Combining N-representability conditions on a budget: one C=N bond and two lone pairs of formamidine with its H4–N1–C–N3 dihedral at 0°

Formamidine (CH₄N₂, SMILES NC=N, with its heavy atoms numbered from the left), turned about its N1–C bond so that the dihedral H4–N1–C–N3 is 0° (from 8°). Bond lengths in Å: C–N3 1.26. We keep 8 electrons in 6 localized RHF/6-31G* orbitals, and freeze the other 16. Filled in the mean field: 1 = σ(C–N3), 2 = sp(N3), 3 = p(N1), 4 = π(C–N3). Empty: 5 = π*(C–N3), 6 = σ*(C–N3).

H = Σ h_pq E_pq + ½ Σ (pq|rs)(E_pq E_rs − δ_qr E_ps), where E_pq = a_p†a_q + b_p†b_q, and a and b annihilate up and down electrons. Our bounds are for this finite model, defined by these rounded integrals, with h_pq = h_qp, (pq|rs) = (qp|rs) = (rs|pq) and all others zero. Repulsion integrals under 8 were replaced by their mean field. All energies are in millihartree.
h11 = −4544, h22 = −3628, h33 = −2584, h44 = −3522, h55 = −3062, h66 = −3062, h12 = −111, h13 = 8, h16 = 296, h23 = −5, h26 = 128, h34 = −28, h35 = −226, h45 = 258, h56 = −1
(11|11) = 842, (11|22) = 523, (11|33) = 287, (11|44) = 582, (11|55) = 539, (11|66) = 741, (22|22) = 733, (22|33) = 209, (22|44) = 499, (22|55) = 434, (22|66) = 526, (33|33) = 613, (33|44) = 264, (33|55) = 343, (33|66) = 297, (44|44) = 525, (44|55) = 484, (44|66) = 553, (55|55) = 516, (55|66) = 543, (66|66) = 713
(12|12) = 32, (14|14) = 74, (15|15) = 24, (16|16) = 161, (24|24) = 40, (25|25) = 32, (26|26) = 34, (34|34) = 9, (35|35) = 50, (45|45) = 134, (46|46) = 32, (56|56) = 41
(11|12) = −10, (11|16) = −45, (11|26) = −48, (11|35) = 64, (11|45) = −28, (22|12) = 40, (22|16) = −120, (22|26) = 9, (22|34) = −31, (22|35) = 54, (22|45) = −143, (33|12) = −16, (33|16) = 37, (33|26) = −18, (33|34) = 10, (33|35) = −94, (33|45) = 54, (44|16) = −49, (44|26) = −20, (44|34) = −9, (44|35) = 58, (44|45) = −58, (55|16) = 10, (55|26) = −25, (55|34) = 9, (55|35) = 45, (55|45) = 15, (66|16) = −39, (66|26) = −36, (66|35) = 63, (66|45) = −24
(12|16) = −23, (12|26) = −15, (12|45) = −19, (14|24) = 22, (14|25) = −26, (14|36) = 10, (14|56) = 49, (15|24) = −13, (15|46) = 27, (16|26) = −14, (16|34) = 26, (16|45) = 112, (23|24) = −8, (24|25) = −34, (24|46) = −13, (24|56) = 10, (25|56) = −16, (26|45) = −17, (34|45) = 32, (36|56) = 8

What is the best lower bound on the energy E of the lowest singlet that we can find, if the conditions that we add to P, Q and G may cost 2500 in all? The variational 2-RDM (two-electron reduced density matrix) lower bound, or bootstrap, is a semidefinite program. Its unknowns are the one- and two-body moments (expectation values), and it minimizes ⟨H⟩ under conditions that the true state meets. The moments that it finds, the minimizer, need not be those of any state. They can be taken real, and averaged over spin rotations. We start with the sum rules ⟨N⟩ = 8, ⟨E_pq N⟩ = 8⟨E_pq⟩ and ⟨S²⟩ = 0, and with ⟨O†O⟩ ≥ 0 for every O that removes two electrons (the P condition), adds two (Q) or moves one (G).

For orbital 1, say, n1 = E11, m1 = 2 − n1, S1 is its spin, and z1, s1 and d1 project on zero, single and double occupation. A configuration lists the number of electrons in each orbital. The upper bound comes from a trial state, here the lowest singlet eigenvector, at −16747.664. Its main configurations, with their weights rounded down, are 222200 96.3%, 222020 2.0%, 122111 0.76%, 022202 0.26%, 222110 0.17%, 220220 0.11%. Numbers are computed in floating point unless they are called proved. Proved bounds are rounded outwards. Unproved energies and gains can be off by 1 in their last digit, as we round them so that they add up. Working uses the printed numbers, an expectation value given without working uses the unrounded moments, and a 0 may be a small number rounded.

P, Q and G give −16749.138, which leaves a gap of 1.474. We show a few of the moments, rounded, in units of 10⁻⁵. We mostly pick ones that differ a lot from the trial state's, or that a test below depends on.
moment | meaning | trial state | minimizer
n5 | electrons in π*(C–N3) | 5723 | 6043
z1 | σ(C–N3) empty | 288 | 326
m1n6 | holes in σ(C–N3) times electrons in σ*(C–N3) | 1926 | 2165
n5n6 | electrons in π*(C–N3) times electrons in σ*(C–N3) | 920 | 1323
S1·S5 | spin correlation of σ(C–N3) and π*(C–N3) | 184 | 218
S4·S6 | spin correlation of π(C–N3) and σ*(C–N3) | 188 | 226
E51E64 | electrons from σ(C–N3) to π*(C–N3) and from π(C–N3) to σ*(C–N3) | 1709 | 989
Against the trial state, the minimizer changes the terms of H that move no electrons by +2.74. Among the others, it saves most on moving two electrons from σ(C–N3) and π(C–N3) to π*(C–N3) and σ*(C–N3) (−1.13), then a pair from σ(C–N3) to σ*(C–N3) (−1.13), then a pair from π(C–N3) to π*(C–N3) (−0.94).

Erdahl's T1 condition is ⟨O†O + OO†⟩ ≥ 0 for any sum O of products of three annihilators. The three-body terms cancel. T2 is like T1, but for products of a creator followed by two annihilators. The negative eigenvalues of the whole T1 matrix, over spin orbitals, add up to −1232 in those units, with most weight on products of the orbitals 456 (17%), 145 (11%), 146 (10%) and 155 (9%). Those of T2 add up to −10726, led by 5†46 (5%), 5†16 (4%), 4†15 (4%) and 4†45 (4%).

To find the numbered tests, we scan thousands of simple inequalities at the minimizer, and pick a few that it breaks, favouring short ones with a large estimated gain.

(1) X = n6 − m1, the electrons in σ(C–N3) and σ*(C–N3) less 2, takes integer values, so X² ≥ X.
⟨X⟩ = ⟨n6 − m1⟩ = 1613 − 1433 = 180
⟨X²⟩ = ⟨m1 + n6 + 2 z1 + 2 d6 − 2 m1n6⟩ = 1433 + 1613 + 2(326) + 2(389) − 2(2165) = 146
⟨½X(X − 1)⟩ = ½(146) − ½(180) = −17, which is impossible. The trial state gives 78. Mixing in 17/95 ≈ 18% of the trial state would repair it, so alone it can close at most that much of the gap.

(2) The spin of π*(C–N3) can couple to σ(C–N3) only while that holds one electron, and S1·S5 is −¾ in a singlet and ¼ in a triplet. So S1·S5 ≤ ¼ s1.
⟨¼ s1 − S1·S5⟩ = ¼(781) − 218 = −22.75, which is impossible. The trial state gives 17.5.

T2′ extends T2 by letting each of its two squares add its own single annihilators, on any of the same orbitals, to O.
(3) This tests the amplitude for moving two electrons from π(C–N3) and π*(C–N3) to σ(C–N3) and σ*(C–N3) with the T2′ operators u = E46a1, v = a1E15 and w = n6a5, writing (u,v) for ⟨u†v + vu†⟩.
(u,u) = ⟨m1 − ½ m1m4 − ½ m1n6 + ½ m4n6 − 2 S4·S6⟩ = 1433 − ½(1004) − ½(2165) + ½(1161) − 2(226) = −23, which is already impossible
(v,v) = ⟨m1 − z1 − 2 S1·S5⟩ = 1433 − 326 − 2(218) = 671
(w,w) = ⟨n6 + 2 d6⟩ = 1613 + 2(389) = 2391
(u,v) = ⟨E64E15⟩ = −82
(u,w) = ⟨−½ E64E15⟩ = −½(−82) = 41
(v,w) = ⟨½ m1n6⟩ = ½(2165) = 1082.5
For O = 5u + 2v − w, (O,O) = 25(−23) + 4(671) + 2391 + 20(−82) − 10(41) − 4(1082.5) = −1880, which is impossible. The trial state gives 2811.

Braces limit O to some orbitals. Three sets in braces give the orbitals for each of O's three factors. Doublet or quartet limits O to that spin. We can ask that a few orbitals have a positive reduced density matrix, with only the electron numbers and spins that the other orbitals can complete. Its higher moments are new unknowns, shared with any other condition on those orbitals.
A condition's cost is its number of Lagrange multipliers: one for an equation or inequality, and r(r + 1)/2 for each spin block with r rows, which makes 2034 for P, Q and G. Its least eigenvalue is that of its matrix at the current minimizer, in the moments' units, with a row for each distinct product of operators. Its gain is the rise in the bound when we add it and solve again. A density matrix has a row for each allowed state. Higher moments are chosen to make the least eigenvalue as large as possible, even where kept conditions share them.
These are the candidates, each tried on its own. Some come from the tests. The others are of types drawn at random, with any orbitals picked from many choices for a large estimated gain, at this minimizer or at the one with another candidate added.
condition | cost | least eigenvalue | gain
(a) (1) alone | 1 | – | 0.010
(b) quartet T1 | 210 | 0.73 | 0.000
(c) quartet T2 on {2,4,5,6} | 300 | −48 | 0.121
(d) T2′ on {1,4,6}†{1,5}{5,6} | 480 | −45 | 0.116
(e) density matrix of {1,4,5,6} | 507 | −12 | 0.882
(f) T2′ on {1,6}†{4,5}{1,4,5,6} | 583 | −93 | 0.181
(g) T1 on {1,2,4,5,6} | 875 | −143 | 0.510
(h) T1 on {2,3,4,5,6} | 875 | −35 | 0.038

Do the gains add? We try some pairs.
conditions | cost | sum of their gains | gain together
(a) and (b) | 211 | 0.010 | 0.010
(a) and (c) | 301 | 0.131 | 0.129
(a) and (g) | 876 | 0.520 | 0.510
(a) and (h) | 876 | 0.048 | 0.043
(b) and (e) | 717 | 0.882 | 0.882
(b) and (f) | 793 | 0.181 | 0.181
(c) and (e) | 807 | 1.003 | 0.899
(c) and (g) | 1175 | 0.631 | 0.624
(d) and (e) | 987 | 0.998 | 0.882
(e) and (f) | 1090 | 1.063 | 0.882
(f) and (g) | 1458 | 0.691 | 0.560
(g) and (h) | 1750 | 0.548 | 0.538
Of these pairs, (e) and (f) overlap most, by 0.181. No pair gains much more than its parts.

These are all the combinations that fit the budget and leave no room for another candidate.
conditions | cost | sum of their gains | gain together
(a), (b), (c), (d), (e) and (f) | 2081 | 1.310 | 0.899
(a), (b), (c), (d), (e) and (g) | 2373 | 1.639 | 0.922
(a), (b), (c), (d), (e) and (h) | 2373 | 1.167 | 0.900
(a), (b), (c), (d), (f) and (g) | 2449 | 0.938 | 0.636
(a), (b), (c), (d), (f) and (h) | 2449 | 0.466 | 0.326
(a), (b), (c), (e), (f) and (g) | 2476 | 1.704 | 0.922
(a), (b), (c), (e), (f) and (h) | 2476 | 1.232 | 0.900
(a), (b), (c), (g) and (h) | 2261 | 0.679 | 0.628
(a), (b), (d), (g) and (h) | 2441 | 0.674 | 0.539
(a), (b), (e), (g) and (h) | 2468 | 1.440 | 0.899
(a), (d), (e), (f) and (g) | 2446 | 1.699 | 0.894
(a), (d), (e), (f) and (h) | 2446 | 1.227 | 0.885
(a), (f), (g) and (h) | 2334 | 0.739 | 0.566
We keep (a), (b), (c), (d), (e) and (g). Adding up the separate gains would have chosen (a), (b), (c), (e), (f) and (g), and lost 0.000.

The gap is now 0.552. What is still wrong with the minimizer? The unit is now 10⁻⁴.
moment | meaning | trial state | minimizer
m2m3 | holes in sp(N3) times holes in p(N1) | 0 | 7
m2n5 | holes in sp(N3) times electrons in π*(C–N3) | 31 | 41
m3n6 | holes in p(N1) times electrons in σ*(C–N3) | 1 | 8
E54² | a pair from π(C–N3) to π*(C–N3) | −2860 | −2881
E61E54 | electrons from σ(C–N3) to σ*(C–N3) and from π(C–N3) to π*(C–N3) | −1579 | −1604
Against the trial state, the minimizer changes the terms of H that move no electrons by +1.15. Among the others, it saves most on moving two electrons from σ(C–N3) and π(C–N3) to π*(C–N3) and σ*(C–N3) (−0.45), then a pair from π(C–N3) to π*(C–N3) (−0.28), then a pair from σ(C–N3) to σ*(C–N3) (−0.24).

The negative eigenvalues of T1 add up to −13, led by 456 (17%), 255 (13%), 166 (12%) and 156 (10%). Those of T2 add up to −295, led by 3†25 (4%), 4†45 (4%), 5†46 (4%) and 4†15 (3%).

Leaving out each addition in turn would lose 0.000, 0.000, 0.028, 0.000, 0.298 and 0.023. So T2′ on {1,4,6}†{1,5}{5,6}, for one, could now be dropped. For comparison, P, Q and G would leave 0.713 with all of T1 at a cost of 2695, or 0.027 with all of T2′ at a cost of 30201.

For the conditions that we kept, the Lagrange multipliers write H as a constant plus terms with nonnegative expectation values (a sum-of-squares certificate, too long to print). Rounding them and the trial state, checking in exact arithmetic and rounding the result outwards proves −16748.217 ≤ E ≤ −16747.664.
Evaluating the certificate in the trial state shows where the remaining gap is, rounded so as to add up: 0.004 in P, 0.105 in Q, 0.280 in G, 0.018 in quartet T2 on {2,4,5,6}, 0.125 in the density matrix of {1,4,5,6} and 0.020 in T1 on {1,2,4,5,6}. The other conditions have under 0.001 each.